# Anderson's bound from overlapping clusters, with boundary terms: one Cl–F σ bond and three lone pairs of ClF at 1.48 Å

ClF, with its nuclei 1.48 Å apart along z. We keep 8 electrons in 5 atom-centred combinations of RHF/cc-pVDZ orbitals, and freeze the other 18. They are 1 = py(F), 2 = px(Cl), 3 = py(Cl), 4 = sp(Cl→F), 5 = sp(F→Cl). Only the Coulomb integrals (pp|qq) and the larger exchange integrals (pq|pq) are kept, and the mean field of the others is included in h.

H = Σ h_pq E_pq + ½ Σ (pq|rs) (E_pq E_rs − δ_qr E_ps), where E_pq = a†_p↑ a_q↑ + a†_p↓ a_q↓. It is defined by these rounded integrals, in units of 10 millihartree, with h_pq = h_qp and (pq|rs) = (qp|rs) = (rs|pq). Any others are zero.
h11 = −427, h22 = −341, h33 = −342, h44 = −382, h55 = −489, h13 = −10, h45 = −43
(11|11) = 91, (11|22) = 31, (11|33) = 32, (11|44) = 40, (11|55) = 87, (22|22) = 54, (22|33) = 48, (22|44) = 50, (22|55) = 36, (33|33) = 54, (33|44) = 50, (33|55) = 36, (44|44) = 61, (44|55) = 49, (55|55) = 111
(15|15) = 7, (23|23) = 3, (24|24) = 4, (34|34) = 4

Proved bounds are rounded outwards, and the gaps between them come from the printed numbers. Means, estimates and other approximate numbers below are rounded one at a time, so a list of them can miss its exact total in the last digit, and one that shows as zero may just be small. The bounds and gains that are used to compare choices come from unrounded coefficients, so a proof with rounded ones can differ from them. Choices that are combined are tuned again together, so their gains do not simply add.

The aim is to bound the lowest energy E of 8 electrons from below. If H is a sum of terms H_c on small clusters, and each has the lowest level e_c, then every H_c − e_c is a sum of squares, and E ≥ Σ e_c. Let z1 = E_11 − 1 be the excess of electrons in orbital 1, S1 its spin, T12 = E_12 + E_21 a hop and P12 = (E_12² + E_21²)/2 a pair hop, and so on.

## A trial state

For an upper bound use a Gutzwiller state ψ. Start from the determinant with these molecular orbitals, given as unnormalized combinations of orbitals 1 to 5:
two electrons in each of (1, 0, 0, 0, 0), (0, 1, 0, 0, 0), (0, 0, 1, 0, 0) and (0, 0, 0, 13, 20)
Expand it in occupations of the original orbitals, and multiply each term by g_p for every doubly occupied p, with g = (1, 1, 1, 0.8, 0.8).
Summing exactly over its determinants gives ⟨z⟩ ≈ (1.00, 1.00, 1.00, −0.33, 0.33) and E ≤ −1898.24.

## Making H short-ranged

Choose a few clusters so that every hop and exchange integral lies in one, preferring those whose couplings are strong and share an orbital: A = {1, 3, 4, 5} and B = {2, 3, 4, 5}. We allow at most three clusters of four orbitals, and stop sooner if an extra one would add little in that respect.
In terms of the z, H has the constant −1531, the linear terms −195 z1 − 152.5 z2 − 152.5 z3 − 166.5 z4 − 229 z5, and the repulsion ½ Σ J_pq z_p z_q, with J_pq = (pp|qq) − ½ (pq|pq) for p ≠ q and J_pp = (pp|pp). An exchange integral also contributes (pq|pq)(P_pq − 2 S_p·S_q). The repulsion reaches beyond the clusters, so split it into a part that fits inside them and a long-ranged part W(z) that is a sum of squares when the charges add up to zero. The more is kept inside, the less is lost with W. Tuned numerically for clusters that share each term equally, and rounded, the part inside is
−13.9 z1² − 13.9 z2² + 15.6 z3² + 11.8 z4² + 22.3 z5² − 3.7 z1 z3 − 8.3 z1 z4 + 0.1 z2 z3 − 3.2 z2 z4 − 9.7 z2 z5 + 18.2 z3 z4 + 3.2 z4 z5
Exact elimination shows that the rest, W, is nonnegative for charges that add up to zero. So W(z − m) ≥ 0 for m = (1, 1, 1, −0.3, 0.3), which is near ⟨z⟩ and has the same sum as z. Dropping that square leaves W(z) − W(z − m), which has at most a constant and terms that are linear in z. Since Σ z = 3, we can also take a tuned chemical potential μ = 3 from every linear term and put it in the constant, which matters because the number of electrons in a cluster is not fixed. Then
H ≥ −1758.119 − 1.94 z1 + 2.05 z2 − 48.74 z3 − 37.68 z4 − 60.62 z5 − 13.9 z1² − 13.9 z2² + 15.6 z3² + 11.8 z4² + 22.3 z5² − 3.7 z1 z3 − 8.3 z1 z4 + 0.1 z2 z3 − 3.2 z2 z4 − 9.7 z2 z5 + 18.2 z3 z4 + 3.2 z4 z5 − 10 T13 − 14 S1·S5 + 7 P15 − 6 S2·S3 + 3 P23 − 8 S2·S4 + 4 P24 − 8 S3·S4 + 4 P34 − 43 T45

## Equal shares

Divide each term about equally among the clusters that contain it:
HA = −1.94 z1 − 24.4 z3 − 18.8 z4 − 30.3 z5 − 13.9 z1² + 7.8 z3² + 5.9 z4² + 11.2 z5² − 3.7 z1 z3 − 10 T13 − 8.3 z1 z4 − 14 S1·S5 + 7 P15 + 9.1 z3 z4 − 4 S3·S4 + 2 P34 + 1.6 z4 z5 − 21.5 T45
HB = 2.05 z2 − 24.34 z3 − 18.88 z4 − 30.32 z5 − 13.9 z2² + 7.8 z3² + 5.9 z4² + 11.1 z5² + 0.1 z2 z3 − 6 S2·S3 + 3 P23 − 3.2 z2 z4 − 8 S2·S4 + 4 P24 − 9.7 z2 z5 + 9.1 z3 z4 − 4 S3·S4 + 2 P34 + 1.6 z4 z5 − 21.5 T45

| cluster | lowest level, rounded down, with its three best numbers of electrons |
| --- | --- |
| A | −73.56 with 4 (singlet); −73.55 with 6 (singlet); −73.53 with 7 (doublet) |
| B | −70.35 with 4 (singlet); −70.31 with 6 (singlet); −70.41 with 7 (doublet) |

So E ≥ −1758.119 − 73.56 − 70.41 = −1902.089.

## Where the clusters disagree

The bound can be low because we dropped a square, or because the separate ground states of the clusters fail to fit together into one state of all the electrons. To fit, they must at least agree about the orbitals that they share. We compare seven types of operator on those orbitals: charges, squared charges, products of charges, hops, spin couplings, pair hops and hops times charges, by which we mean (z_p + z_q) T_pq. Here are the means in those ground states, for up to three operators of each type, on which they differ most.

| operator | in each cluster | in ψ |
| --- | --- | --- |
| z3 | 0.83 in A, 1.00 in B | 1.00 |
| z4 | −0.40 in A, 0.27 in B | −0.33 |
| z5 | 0.40 in A, 0.73 in B | 0.33 |
| z3² | 0.85 in A, 1.00 in B | 1.00 |
| z4² | 0.53 in A, 0.27 in B | 0.47 |
| z5² | 0.53 in A, 0.73 in B | 0.47 |
| z3 z4 | −0.36 in A, 0.27 in B | −0.33 |
| P34 | −0.04 in A, 0.00 in B | 0.00 |
| z3 z5 | 0.35 in A, 0.73 in B | 0.33 |
| z4 z5 | −0.53 in A, 0.00 in B | −0.47 |
| T45 | 1.80 in A, 0.89 in B | 1.85 |
| S4·S5 | −0.35 in A, 0.00 in B | −0.40 |
| P45 | 0.34 in A, 0.00 in B | 0.34 |
| (z4 + z5) T45 | 0.00 in A, 0.89 in B | 0.00 |

Adding x times an operator to one cluster and taking it from another leaves the sum unchanged. To first order it raises the bound by x times the difference of the means, so it should be added where its mean is larger. But that holds only until another level of a cluster becomes its lowest, which can be almost at once, as tuning μ tends to leave two levels nearly tied. So the means are only a guide. Even operators that aren't in H can be moved.

Here is the bound when some types of operator may be moved in the best way, with μ and the split of the repulsion tuned again each time (computed, not proved). With exactly equal shares it is about −1901.88, and all the types together would give about −1898.46. To find which of them matter, add them one at a time, best first. Stop at four, or once all the rest would gain less than 1 millihartree or 8% of the remaining gap to the upper bound. Besides rounding, two things can make a proof fall short of these bounds: its tuning favours small coefficients, and leaves W a safety margin.

Alone: charges, −1898.46; squared charges, −1901.42; products of charges, −1898.50; hops, −1901.21; spin couplings, −1901.52; pair hops, −1901.69; hops times charges, −1901.87. Take the charges.

## A second bound

Tuned again for that choice, and rounded, the part inside is
31.3 z1² + 5.9 z2² + 6.4 z3² + 2.9 z4² + 33.9 z5² + 49.5 z1 z5 + 5 z2 z3 − 6 z2 z5 − 6 z3 z5
Exact elimination shows that the new W is also nonnegative for charges that add up to zero. With the same m, and μ = −2.3,
H ≥ −1692.918 − 103.1 z1 − 37.3 z2 − 37.3 z3 − 30.06 z4 − 110.44 z5 + 31.3 z1² + 5.9 z2² + 6.4 z3² + 2.9 z4² + 33.9 z5² + 49.5 z1 z5 + 5 z2 z3 − 6 z2 z5 − 6 z3 z5 − 10 T13 − 14 S1·S5 + 7 P15 − 6 S2·S3 + 3 P23 − 8 S2·S4 + 4 P24 − 8 S3·S4 + 4 P34 − 43 T45

Letting the charges move, and rounding, gives
HA = −103.1 z1 − 18.6 z3 − 15 z4 − 83 z5 + 31.3 z1² + 3.2 z3² + 1.4 z4² + 16.9 z5² − 10 T13 + 49.5 z1 z5 − 14 S1·S5 + 7 P15 − 4 S3·S4 + 2 P34 − 3 z3 z5 − 21.5 T45
HB = −37.3 z2 − 18.7 z3 − 15.06 z4 − 27.44 z5 + 5.9 z2² + 3.2 z3² + 1.5 z4² + 17 z5² + 5 z2 z3 − 6 S2·S3 + 3 P23 − 8 S2·S4 + 4 P24 − 6 z2 z5 − 4 S3·S4 + 2 P34 − 3 z3 z5 − 21.5 T45

| cluster | lowest level, rounded down, with its three best numbers of electrons |
| --- | --- |
| A | −125.52 with 6 (singlet); −125.51 with 7 (doublet); −120.4 with 8 (singlet) |
| B | −80.12 with 6 (singlet); −80.11 with 7 (doublet); −74.9 with 8 (singlet) |

So E ≥ −1692.918 − 125.52 − 80.12 = −1898.558.

The lower bound is at most 0.32 below the upper bound. Evaluating each nonnegative part in ψ shows where that slack lies.

| part | slack |
| --- | --- |
| the dropped square W(z − m) | 0.07 |
| cluster A, above its lowest level | 0.10 |
| cluster B, above its lowest level | 0.14 |
| rounding of the total and of the rows above | 0.01 |

## Result

So, rounding outwards, −1898.56 ≤ E ≤ −1898.24 is proved for this Hamiltonian. The window is 0.32 wide (about 3.2 millihartree). Diagonalizing in floating point gives E ≈ −1898.46, which isn't part of the proof.

# The same method for one N–O σ bond and three lone pairs of hydroxylamine with its N–O bond stretched to 2.15 Å

Hydroxylamine (H₃NO, SMILES NO), with its N–O bond stretched from 1.43 to 2.15 Å. We keep 8 electrons in 5 atom-centred combinations of RHF/6-31G* orbitals, and freeze the other 10. They are 1 = sp(O), 2 = p(N→O), 3 = p(O→N), 4 = sp(N), 5 = pz(O). Only the Coulomb integrals (pp|qq) and the larger exchange integrals (pq|pq) are kept, and the mean field of the others is included in h.

H = Σ h_pq E_pq + ½ Σ (pq|rs) (E_pq E_rs − δ_qr E_ps), where E_pq = a†_p↑ a_q↑ + a†_p↓ a_q↓. It is defined by these rounded integrals, in units of 5 millihartree, with h_pq = h_qp and (pq|rs) = (qp|rs) = (rs|pq). Any others are zero.
h11 = −917, h22 = −606, h33 = −831, h44 = −613, h55 = −819, h12 = −13, h13 = −15, h23 = −20, h24 = −8, h34 = −10
(11|11) = 177, (11|22) = 53, (11|33) = 144, (11|44) = 45, (11|55) = 146, (22|22) = 143, (22|33) = 61, (22|44) = 126, (22|55) = 53, (33|33) = 156, (33|44) = 52, (33|55) = 139, (44|44) = 154, (44|55) = 46, (55|55) = 155
(13|13) = 22, (15|15) = 23, (24|24) = 14, (35|35) = 8

The aim is to bound the lowest energy E of 8 electrons from below.

## A trial state

For an upper bound use a Gutzwiller state ψ. Start from the determinant with these molecular orbitals, given as unnormalized combinations of orbitals 1 to 5:
two electrons in each of (20, 0, 1, 0, 0), (0, 2, 1, 0, 0), (0, 0, 1, 20, 0) and (0, 0, 0, 0, 1)
Expand it in occupations of the original orbitals, and multiply each term by g_p for every doubly occupied p, with g = (0.8, 0.15, 1, 0.9, 1).
Summing exactly over its determinants gives ⟨z⟩ ≈ (1.00, −0.07, 0.07, 1.00, 1.00) and E ≤ −3612.81.

## Making H short-ranged

Choose a few clusters so that every hop and exchange integral lies in one, preferring those whose couplings are strong and share an orbital: A = {1, 2, 3}, B = {1, 3, 4}, C = {1, 3, 5} and D = {2, 3, 4}. We allow at most four clusters of three orbitals, and stop sooner if an extra one would add little in that respect.
In terms of the z, H has the constant −2954.5, the linear terms −463 z1 − 248.5 z2 − 372 z3 − 274 z4 − 373 z5, and the repulsion ½ Σ J_pq z_p z_q, with J_pq = (pp|qq) − ½ (pq|pq) for p ≠ q and J_pp = (pp|pp). An exchange integral also contributes (pq|pq)(P_pq − 2 S_p·S_q). The repulsion reaches beyond the clusters, so split it into a part that fits inside them and a long-ranged part W(z) that is a sum of squares when the charges add up to zero. Tuned numerically for clusters that share each term equally, and rounded, the part inside is
36.4 z1² + 35.5 z2² + 12.4 z3² + 18.8 z4² − 1.4 z5² + 24.8 z1 z2 + 19.3 z1 z3 + 23.4 z1 z4 + 3.6 z1 z5 − 7.4 z2 z3 + 27.7 z2 z4 − 16.4 z3 z4 − 4.9 z3 z5
Exact elimination shows that the rest, W, is nonnegative for charges that add up to zero. So W(z − m) ≥ 0 for m = (1, −0.1, 0.1, 1, 1), which is near ⟨z⟩ and has the same sum as z. Dropping that square leaves W(z) − W(z − m), which has at most a constant and terms that are linear in z. Since Σ z = 3, we can also take a tuned chemical potential μ = −22.4 from every linear term and put it in the constant, which matters because the number of electrons in a cluster is not fixed. Then
H ≥ −3424.682 − 175.35 z1 − 53.96 z2 − 21.32 z3 − 69.89 z4 − 7.21 z5 + 36.4 z1² + 35.5 z2² + 12.4 z3² + 18.8 z4² − 1.4 z5² + 24.8 z1 z2 + 19.3 z1 z3 + 23.4 z1 z4 + 3.6 z1 z5 − 7.4 z2 z3 + 27.7 z2 z4 − 16.4 z3 z4 − 4.9 z3 z5 − 13 T12 − 15 T13 − 44 S1·S3 + 22 P13 − 46 S1·S5 + 23 P15 − 20 T23 − 8 T24 − 28 S2·S4 + 14 P24 − 10 T34 − 16 S3·S5 + 8 P35

## Equal shares

Divide each term about equally among the clusters that contain it:
HA = −58.5 z1 − 27 z2 − 5.3 z3 + 12.1 z1² + 17.8 z2² + 3.1 z3² + 24.8 z1 z2 − 13 T12 + 6.4 z1 z3 − 5 T13 − 14.7 S1·S3 + 7.3 P13 − 3.7 z2 z3 − 10 T23
HB = −58.5 z1 − 5.3 z3 − 34.9 z4 + 12.1 z1² + 3.1 z3² + 9.4 z4² + 6.4 z1 z3 − 5 T13 − 14.7 S1·S3 + 7.3 P13 + 23.4 z1 z4 − 8.2 z3 z4 − 5 T34
HC = −58.35 z1 − 5.3 z3 − 7.21 z5 + 12.2 z1² + 3.1 z3² − 1.4 z5² + 6.5 z1 z3 − 5 T13 − 14.6 S1·S3 + 7.4 P13 + 3.6 z1 z5 − 46 S1·S5 + 23 P15 − 4.9 z3 z5 − 16 S3·S5 + 8 P35
HD = −26.96 z2 − 5.42 z3 − 34.99 z4 + 17.7 z2² + 3.1 z3² + 9.4 z4² − 3.7 z2 z3 − 10 T23 + 27.7 z2 z4 − 8 T24 − 28 S2·S4 + 14 P24 − 8.2 z3 z4 − 5 T34

| cluster | lowest level, rounded down, with its three best numbers of electrons |
| --- | --- |
| A | −54.09 with 3 (doublet); −59.2 with 4 (singlet); −50.49 with 5 (doublet) |
| B | −52.4 with 4 (singlet); −52.45 with 5 (doublet); −52.5 with 6 (singlet) |
| C | −51.96 with 2 (singlet); −51.86 with 5 (doublet); −51.76 with 6 (singlet) |
| D | −28.45 with 3 (doublet); −40.71 with 4 (singlet); −40.8 with 5 (doublet) |

So E ≥ −3424.682 − 59.2 − 52.5 − 51.96 − 40.8 = −3629.142.

## Where the clusters disagree

The bound can be low because we dropped a square, or because the separate ground states of the clusters fail to fit together into one state of all the electrons. Here are the means in those ground states, for up to three operators of each type, on which they differ most.

| operator | in each cluster | in ψ |
| --- | --- | --- |
| z1 | 0.97 in A, 1.00 in B, 0.93 in C | 1.00 |
| z2 | 0.03 in A, 0.12 in D | −0.07 |
| z3 | −0.01 in A, 1.00 in B, −0.99 in C, 0.94 in D | 0.07 |
| z2² | 0.24 in A, 0.12 in D | 0.14 |
| z3² | 0.22 in A, 1.00 in B, 0.99 in C, 0.94 in D | 0.15 |
| z4² | 1.00 in B, 0.94 in D | 1.00 |
| z1 z3 | −0.01 in A, 1.00 in B, −0.93 in C | 0.07 |
| T13 | −0.21 in A, 0.00 in B, 0.26 in C | 0.12 |
| P13 | −0.02 in A, 0.00 in B, −0.08 in C | 0.00 |
| (z1 + z3) T13 | −0.08 in A, 0.00 in B, 0.00 in C | 0.11 |
| z2 z3 | −0.22 in A, 0.06 in D | −0.14 |
| T23 | 1.63 in A, 0.45 in D | 1.36 |
| S2·S3 | −0.57 in A, 0.00 in D | −0.64 |
| P23 | 0.22 in A, 0.00 in D | 0.13 |
| (z2 + z3) T23 | 0.01 in A, 0.45 in D | 0.00 |
| z3 z4 | 1.00 in B, 0.88 in D | 0.07 |
| T34 | 0.00 in B, −0.12 in D | 0.10 |
| (z3 + z4) T34 | 0.00 in B, −0.12 in D | 0.09 |

Here is the bound when some types of operator may be moved in the best way, with μ and the split of the repulsion tuned again each time (computed, not proved). With exactly equal shares it is about −3628.82, and all the types together would give about −3614.31.

Alone: charges, −3618.63; squared charges, −3626.41; products of charges, −3625.67; hops, −3624.12; spin couplings, −3627.27; pair hops, −3627.71; hops times charges, −3625.45. Take the charges.

Adding next: squared charges, −3617.46; products of charges, −3618.17; hops, −3615.87; spin couplings, −3617.92; pair hops, −3618.13; hops times charges, −3616.60. Take the hops.

Adding next: squared charges, −3614.51; products of charges, −3615.31; spin couplings, −3615.72; pair hops, −3615.25; hops times charges, −3615.37. Take the squared charges.

Adding next: products of charges, −3614.37; spin couplings, −3614.32; pair hops, −3614.50; hops times charges, −3614.32. Take the spin couplings.

## A second bound

Tuned again for that choice, and rounded, the part inside is
34.5 z1² + 71.4 z2² + 17 z3² + 85.8 z4² + 16.3 z5² − z1 z2 + 18.1 z1 z3 + 27.2 z1 z5 + 128 z2 z4 + 20.7 z3 z5
Exact elimination shows that the new W is also nonnegative for charges that add up to zero. With the same m, and μ = −18.3,
H ≥ −3332.421 − 178.31 z1 − 126.12 z2 − 66.4 z3 − 176.2 z4 − 72.87 z5 + 34.5 z1² + 71.4 z2² + 17 z3² + 85.8 z4² + 16.3 z5² − z1 z2 + 18.1 z1 z3 + 27.2 z1 z5 + 128 z2 z4 + 20.7 z3 z5 − 13 T12 − 15 T13 − 44 S1·S3 + 22 P13 − 46 S1·S5 + 23 P15 − 20 T23 − 8 T24 − 28 S2·S4 + 14 P24 − 10 T34 − 16 S3·S5 + 8 P35

Letting the charges, hops, squared charges and spin couplings move, and rounding, gives
HA = −90.8 z1 − 3.4 z2 − 16.2 z3 − 13.8 z1² + 3.3 z2² + 9.1 z3² − z1 z2 − 13 T12 + 6 z1 z3 − 15 T13 − 60.1 S1·S3 + 7.3 P13 − 3.9 T23
HB = −34.6 z1 − 6.5 z3 − 16.9 z4 + 28.5 z1² + 0.5 z3² + 16.9 z4² + 6 z1 z3 + 8 S1·S3 + 7.3 P13
HC = −52.91 z1 − 27.6 z3 − 72.87 z5 + 19.8 z1² + 0.9 z3² + 16.3 z5² + 6.1 z1 z3 + 8.1 S1·S3 + 7.4 P13 + 27.2 z1 z5 − 46 S1·S5 + 23 P15 + 20.7 z3 z5 − 16 S3·S5 + 8 P35
HD = −122.72 z2 − 16.1 z3 − 159.3 z4 + 68.1 z2² + 6.5 z3² + 68.9 z4² − 16.1 T23 + 128 z2 z4 − 8 T24 − 28 S2·S4 + 14 P24 − 10 T34

| cluster | lowest level, rounded down, with its three best numbers of electrons |
| --- | --- |
| A | −109.6 with 4 (singlet); −109.64 with 5 (doublet); −106.8 with 6 (singlet) |
| B | −6.1 with 4 (singlet); −6.1 with 5 (doublet); −6.1 with 6 (singlet) |
| C | −62.65 with 4 (singlet); −62.57 with 5 (doublet); −62.38 with 6 (singlet) |
| D | −78.83 with 3 (doublet); −103.94 with 4 (singlet); −103.97 with 5 (doublet) |

So E ≥ −3332.421 − 109.64 − 6.1 − 62.65 − 103.97 = −3614.781.

The lower bound is at most 1.98 below the upper bound.

| part | slack |
| --- | --- |
| the dropped square W(z − m) | 0.02 |
| cluster A, above its lowest level | 0.86 |
| cluster B, above its lowest level | 0.04 |
| cluster C, above its lowest level | 0.25 |
| cluster D, above its lowest level | 0.80 |
| rounding of the total and of the rows above | 0.01 |

## Result

So, rounding outwards, −3614.79 ≤ E ≤ −3612.81 is proved for this Hamiltonian. The window is 1.98 wide (about 9.9 millihartree). Diagonalizing in floating point gives E ≈ −3614.13, which isn't part of the proof.

# The same method for two C–N π bonds and two lone pairs of the molecule C=NC=NN with its C3–N4–N5–H9 dihedral at 30°

The molecule C₂H₅N₃ (SMILES C=NC=NN, with its heavy atoms numbered from the left), turned about its N4–N5 bond so that the dihedral C3–N4–N5–H9 is 30° (from 161°). Bond lengths in Å: C1–N2 1.26; C3–N4 1.28. We keep 8 electrons in 6 atom-centred combinations of RHF/6-31G orbitals, and freeze the other 30. They are 1 = sp(N4), 2 = p(C1), 3 = p(N2), 4 = p(C3), 5 = p(N4), 6 = p(N5). Only the Coulomb integrals (pp|qq) and the larger exchange integrals (pq|pq) are kept, and the mean field of the others is included in h. Off-diagonal elements of h that are smaller than 40 millihartree are dropped.

H = Σ h_pq E_pq + ½ Σ (pq|rs) (E_pq E_rs − δ_qr E_ps), where E_pq = a†_p↑ a_q↑ + a†_p↓ a_q↓. It is defined by these rounded integrals, in units of 5 millihartree, with h_pq = h_qp and (pq|rs) = (qp|rs) = (rs|pq). Any others are zero.
h11 = −642, h22 = −332, h33 = −444, h44 = −483, h55 = −629, h66 = −518, h23 = −32, h34 = −27, h45 = −32, h56 = 26
(11|11) = 154, (11|22) = 28, (11|33) = 39, (11|44) = 63, (11|55) = 130, (11|66) = 61, (22|22) = 122, (22|33) = 70, (22|44) = 43, (22|55) = 30, (22|66) = 26, (33|33) = 150, (33|44) = 66, (33|55) = 43, (33|66) = 38, (44|44) = 125, (44|55) = 70, (44|66) = 43, (55|55) = 150, (55|66) = 68, (66|66) = 140
(15|15) = 15

The aim is to bound the lowest energy E of 8 electrons from below.

## A trial state

For an upper bound use a Gutzwiller state ψ. Start from the determinant with these molecular orbitals, given as unnormalized combinations of orbitals 1 to 6:
two electrons in each of (1, 0, 0, 0, 0, 0), (0, 50, 42, 8, −5, 1), (0, −9, 6, 50, 48, 0) and (0, −3, 1, 7, −8, 50)
Expand it in occupations of the original orbitals, and multiply each term by g_p for every doubly occupied p, with g = (1, 0.45, 0.85, 0.65, 0.65, 0.7).
Summing exactly over its determinants gives ⟨z⟩ ≈ (1.00, −0.06, 0.08, 0.07, 0.02, 0.89) and E ≤ −2586.72.

## Making H short-ranged

Choose a few clusters so that every hop and exchange integral lies in one, preferring those whose couplings are strong and share an orbital: A = {1, 4, 5}, B = {2, 3, 4}, C = {3, 4, 5} and D = {4, 5, 6}. We allow at most four clusters of three orbitals, and stop sooner if an extra one would add little in that respect.
In terms of the z, H has the constant −2237.5, the linear terms −251.5 z1 − 74 z2 − 113 z3 − 135.5 z4 − 220.5 z5 − 212 z6, and the repulsion ½ Σ J_pq z_p z_q, with J_pq = (pp|qq) − ½ (pq|pq) for p ≠ q and J_pp = (pp|pp). An exchange integral also contributes (pq|pq)(P_pq − 2 S_p·S_q). The repulsion reaches beyond the clusters, so split it into a part that fits inside them and a long-ranged part W(z) that is a sum of squares when the charges add up to zero. Tuned numerically for clusters that share each term equally, and rounded, the part inside is
−0.9 z1² + 17 z2² + 21.6 z3² + 32.6 z4² + 16.4 z5² + 58.5 z6² − 14.5 z1 z4 − 7.7 z1 z5 − 27.2 z2 z3 − 11.7 z2 z4 + 0.5 z3 z4 + 0.6 z3 z5 − 1.3 z4 z5 + 3.9 z4 z6 + 9.4 z5 z6
Exact elimination shows that the rest, W, is nonnegative for charges that add up to zero. So W(z − m) ≥ 0 for m = (1, −0.1, 0.1, 0.1, 0, 0.9), which is near ⟨z⟩ and has the same sum as z. Dropping that square leaves W(z) − W(z − m), which has at most a constant and terms that are linear in z. Since Σ z = 2, we can also take a tuned chemical potential μ = −19.2 from every linear term and put it in the constant, which matters because the number of electrons in a cluster is not fixed. Then
H ≥ −2431.873 − 12.75 z1 + 2.99 z2 − 13.09 z3 + 3.45 z4 − 9.99 z5 − 105.99 z6 − 0.9 z1² + 17 z2² + 21.6 z3² + 32.6 z4² + 16.4 z5² + 58.5 z6² − 14.5 z1 z4 − 7.7 z1 z5 − 27.2 z2 z3 − 11.7 z2 z4 + 0.5 z3 z4 + 0.6 z3 z5 − 1.3 z4 z5 + 3.9 z4 z6 + 9.4 z5 z6 − 30 S1·S5 + 15 P15 − 32 T23 − 27 T34 − 32 T45 + 26 T56

## Equal shares

Divide each term about equally among the clusters that contain it:
HA = −12.75 z1 + 0.9 z4 − 3.3 z5 − 0.9 z1² + 8.2 z4² + 5.5 z5² − 14.5 z1 z4 − 7.7 z1 z5 − 30 S1·S5 + 15 P15 − 0.4 z4 z5 − 10.7 T45
HB = 2.99 z2 − 6.5 z3 + 0.9 z4 + 17 z2² + 10.8 z3² + 8.2 z4² − 27.2 z2 z3 − 32 T23 − 11.7 z2 z4 + 0.3 z3 z4 − 13.5 T34
HC = −6.59 z3 + 0.9 z4 − 3.3 z5 + 10.8 z3² + 8.2 z4² + 5.5 z5² + 0.2 z3 z4 − 13.5 T34 + 0.6 z3 z5 − 0.4 z4 z5 − 10.7 T45
HD = 0.75 z4 − 3.39 z5 − 105.99 z6 + 8 z4² + 5.4 z5² + 58.5 z6² − 0.5 z4 z5 − 10.6 T45 + 3.9 z4 z6 + 9.4 z5 z6 + 26 T56

| cluster | lowest level, rounded down, with its three best numbers of electrons |
| --- | --- |
| A | −29.88 with 4 (singlet); −29.81 with 5 (doublet); −24.95 with 6 (singlet) |
| B | −44.58 with 2 (singlet); −47.79 with 3 (doublet); −42.82 with 4 (singlet) |
| C | −18.32 with 2 (singlet); −25.87 with 3 (doublet); −25.84 with 4 (singlet) |
| D | −65.85 with 2 (singlet); −74.61 with 3 (doublet); −74.59 with 4 (singlet) |

So E ≥ −2431.873 − 29.88 − 47.79 − 25.87 − 74.61 = −2610.023.

## Where the clusters disagree

The bound can be low because we dropped a square, or because the separate ground states of the clusters fail to fit together into one state of all the electrons. Here are the means in those ground states, for up to three operators of each type, on which they differ most.

| operator | in each cluster | in ψ |
| --- | --- | --- |
| z3 | 0.07 in B, 0.10 in C | 0.08 |
| z4 | 0.11 in A, −0.02 in B, −0.11 in C, −0.20 in D | 0.07 |
| z5 | −0.09 in A, 0.01 in C, −0.56 in D | 0.02 |
| z3² | 0.35 in B, 0.31 in C | 0.31 |
| z4² | 0.38 in A, 0.13 in B, 0.40 in C, 0.21 in D | 0.33 |
| z5² | 0.38 in A, 0.23 in C, 0.63 in D | 0.33 |
| z3 z4 | −0.10 in B, −0.24 in C | −0.02 |
| T34 | 0.83 in B, 1.49 in C | 0.53 |
| S3·S4 | −0.11 in B, −0.31 in C | −0.04 |
| P34 | 0.09 in B, 0.22 in C | 0.03 |
| z4 z5 | −0.36 in A, −0.16 in C, −0.03 in D | −0.25 |
| T45 | 1.89 in A, 1.20 in C, 0.80 in D | 1.68 |
| S4·S5 | −0.47 in A, −0.21 in C, −0.01 in D | −0.44 |
| P45 | 0.35 in A, 0.16 in C, 0.01 in D | 0.25 |
| (z4 + z5) T45 | 0.00 in A, −0.08 in C, −0.64 in D | 0.09 |

Here is the bound when some types of operator may be moved in the best way, with μ and the split of the repulsion tuned again each time (computed, not proved). With exactly equal shares it is about −2609.89, and all the types together would give about −2590.42.

Alone: charges, −2600.95; squared charges, −2607.28; products of charges, −2608.23; hops, −2606.90; spin couplings, −2607.39; pair hops, −2608.48; hops times charges, −2608.66. Take the charges.

Adding next: squared charges, −2597.57; products of charges, −2600.13; hops, −2598.96; spin couplings, −2599.00; pair hops, −2599.75; hops times charges, −2600.82. Take the squared charges.

Adding next: products of charges, −2594.99; hops, −2591.57; spin couplings, −2594.32; pair hops, −2593.99; hops times charges, −2597.26. Take the hops.

Adding next: products of charges, −2591.43; spin couplings, −2590.86; pair hops, −2591.45; hops times charges, −2591.34. Take the spin couplings.

## A second bound

Tuned again for that choice, and rounded, the part inside is
43.7 z1² + 64.6 z2² + 66.6 z3² + 4.7 z4² + 41.2 z5² + 40.3 z6² − 25.5 z1 z4 + 57.8 z1 z5 + 65.5 z2 z3 − 11 z2 z4 − 0.1 z3 z4 + 0.9 z3 z5 − 21.5 z4 z5 − 44.4 z4 z6 + 4.6 z5 z6
Exact elimination shows that the new W is also nonnegative for charges that add up to zero. With the same m, and μ = −9.1,
H ≥ −2387.555 − 110.95 z1 − 6.93 z2 − 22.86 z3 + 53.53 z4 − 79.28 z5 − 78.5 z6 + 43.7 z1² + 64.6 z2² + 66.6 z3² + 4.7 z4² + 41.2 z5² + 40.3 z6² − 25.5 z1 z4 + 57.8 z1 z5 + 65.5 z2 z3 − 11 z2 z4 − 0.1 z3 z4 + 0.9 z3 z5 − 21.5 z4 z5 − 44.4 z4 z6 + 4.6 z5 z6 − 30 S1·S5 + 15 P15 − 32 T23 − 27 T34 − 32 T45 + 26 T56

Letting the charges, squared charges, hops and spin couplings move, and rounding, gives
HA = −110.95 z1 + 24.7 z4 − 58.2 z5 + 43.7 z1² + 4 z4² + 3.5 z5² − 25.5 z1 z4 + 57.8 z1 z5 − 30 S1·S5 + 15 P15 − 7.2 z4 z5 − 4.7 T45 − 5.5 S4·S5
HB = −6.93 z2 − 23.3 z3 − 0.1 z4 + 64.6 z2² + 66.8 z3² − 0.1 z4² + 65.5 z2 z3 − 32 T23 − 11 z2 z4 − 0.1 z3 z4 − 23.4 T34 − 6.8 S3·S4
HC = 0.44 z3 − 3.9 z4 − 1.5 z5 − 0.2 z3² + 0.9 z4² − 3.7 z5² − 3.6 T34 + 6.8 S3·S4 + 0.9 z3 z5 − 7.2 z4 z5 − 8.2 T45 + 16.4 S4·S5
HD = 32.83 z4 − 19.58 z5 − 78.5 z6 − 0.1 z4² + 41.4 z5² + 40.3 z6² − 7.1 z4 z5 − 19.1 T45 − 10.9 S4·S5 − 44.4 z4 z6 + 4.6 z5 z6 + 26 T56

| cluster | lowest level, rounded down, with its three best numbers of electrons |
| --- | --- |
| A | −68.89 with 2 (singlet); −68.84 with 3 (doublet); −68.83 with 4 (singlet) |
| B | −47.52 with 2 (singlet); −47.52 with 3 (doublet); −47.57 with 4 (singlet) |
| C | −24.01 with 2 (singlet); −23.96 with 3 (doublet); −23.98 with 4 (singlet) |
| D | −62.97 with 2 (singlet); −63.08 with 4 (singlet); −63.1 with 5 (doublet) |

So E ≥ −2387.555 − 68.89 − 47.57 − 24.01 − 63.1 = −2591.125.

The lower bound is at most 4.41 below the upper bound.

| part | slack |
| --- | --- |
| the dropped square W(z − m) | 0.12 |
| cluster A, above its lowest level | 0.33 |
| cluster B, above its lowest level | 1.09 |
| cluster C, above its lowest level | 1.36 |
| cluster D, above its lowest level | 1.49 |
| rounding of the total and of the rows above | 0.02 |

## Result

So, rounding outwards, −2591.13 ≤ E ≤ −2586.72 is proved for this Hamiltonian. The window is 4.41 wide (about 22 millihartree). Diagonalizing in floating point gives E ≈ −2588.18, which isn't part of the proof.